Free energy of the spin-½ Ising antiferromagnet in a tilted field on the ruby lattice at T = 3/2

The infinite ruby lattice has sites A to F in each cell (x,y). The bonds are A–B, A–C, A–D(−1,0), A–E(0,−1), B–C, B–D, B–F(0,−1), C–E, C–F(−1,0), D–E, D–F, E–F and their translates, where a bare letter means cell 0. Each site has Pauli matrices X, Y, Z, and H is the sum of ZᵢZⱼ over bonds and −Xᵢ − 2 Zᵢ over sites. Bound f = −T ln tr e^(−H/T) per site.

Bounds are rounded outwards (lower ones down, upper ones up). Gaps and their scale Δ come from the printed numbers, and Δ is rounded up.

Cover the lattice with copies of a tile of N sites. The product of their Gibbs states gives Nf ≤ −T ln tr e^(−H_tile/T) + ⟨cut bonds⟩ (Gibbs–Bogoliubov). For a lower bound, put bonds related by H's symmetries in one class, and divide each coupling in the tile by the share of its class that the tiles keep. H is then the mean of that tiling's symmetric images, and as f is concave in H, Nf is at least the scaled tile's free energy.

The tile 1 = A, 2 = B, 3 = C, 4 = D, 5 = E, 6 = F has the trace e^(6.82) + e^(6.35) + e^(5.55) + e^(5.45) + e^(5.22) + … ≈ 2905, and the cut bonds add 0.625, so f ≤ −1.8893. Scaling 2–4, 3–5 by 3 makes the trace e^(8.73) + e^(8.66) + e^(6.77) + e^(6.71) + e^(5.94) + … ≈ 16050, so f ≥ −2.4209.

Now order the sites by y, then x, then letter. Give each a shield, a few earlier sites, and let h be its bonds to earlier sites plus its field. By strong subadditivity, f is at least the mean over sites of ⟨h⟩ − T[S(site and shield) − S(shield)]. Each term alone is at least −T ln λmax(R), where R is e^(−h/T) traced over the site.
A has the earlier neighbours D(−1,0), E(0,−1), and R has eigenvalues 2.461, 4.665 (×2), 15.69. Its shield then grows by F(−1,0).
B has the earlier neighbours A, F(0,−1), and R has eigenvalues 2.461, 4.665 (×2), 15.69. Its shield then grows by F(−1,0).
C has the earlier neighbours B, A, F(−1,0), and R has eigenvalues 2.957 (×4), 8.355 (×3), 29.98.
D has the earlier neighbour B, and R has eigenvalues 2.957, 8.355. Its shield then grows by C, E(1,−1).
E has the earlier neighbours D, C, and R has eigenvalues 2.461, 4.665 (×2), 15.69. Its shield then grows by F(1,−1).
F has the earlier neighbours E, D, and R has eigenvalues 2.461, 4.665 (×2), 15.69. Its shield then grows by F(1,−1).
So −(1/4) ln(15.69 × 15.69 × 29.98 × 8.355 × 15.69 × 15.69) gives f ≥ −4.14. The Markov entropy decomposition instead minimizes that mean over density matrices that agree wherever their images under H's symmetries overlap, with shields grown to k sites. Its gap to the best tiling's f ≤ −1.8893 is given relative to Δ = 1.04, the most that the best lower bound lets f lie below −T ln 2.
k | unknown averages | f ≥ | gap/Δ | time
1 | 122 | −2.1140 | 22% | 0.3 s
2 | 122 | −2.1018 | 20% | 0.2 s
3 | 518 | −2.0705 | 17% | 0.8 s

These are some uncertified averages in the density matrices that attain those bounds.
average | k = 1 | k = 2 | k = 3
⟨ZZ⟩ on A, B | −0.241 | −0.236 | −0.230
⟨ZZ⟩ on A, D(−1,0) | −0.390 | −0.404 | −0.377
⟨X⟩ on A | 0.411 | 0.414 | 0.421
⟨Z⟩ on A | 0.245 | 0.240 | 0.245
⟨ZZ⟩ on D(−1,0), E(0,−1) | 0.836 | 0.833 | 0.472
⟨ZZ⟩ on A, F(0,−1) | 0.572 | 0.356 | 0.376
⟨ZZ⟩ on B, F(−1,0) | 0.129 | 0.349 | 0.124

With translations as the only lattice symmetry, k = 2 gives −2.1250. For comparison, the high-temperature series −T ln 2 − (7/2)T⁻¹ + (25/3)T⁻² − (259/12)T⁻³ is no bound. It is set beside the bounds on f here.
T | k = 2 ≥ | tiles ≤ | series
6 | −4.615 | −4.527 | −4.611
3 | −2.813 | −2.660 | −3.120
3/2 | −2.102 | −1.889 | −6.064
3/4 | −1.878 | −1.653 | −41.532
3/8 | −1.828 | −1.596 | −359.618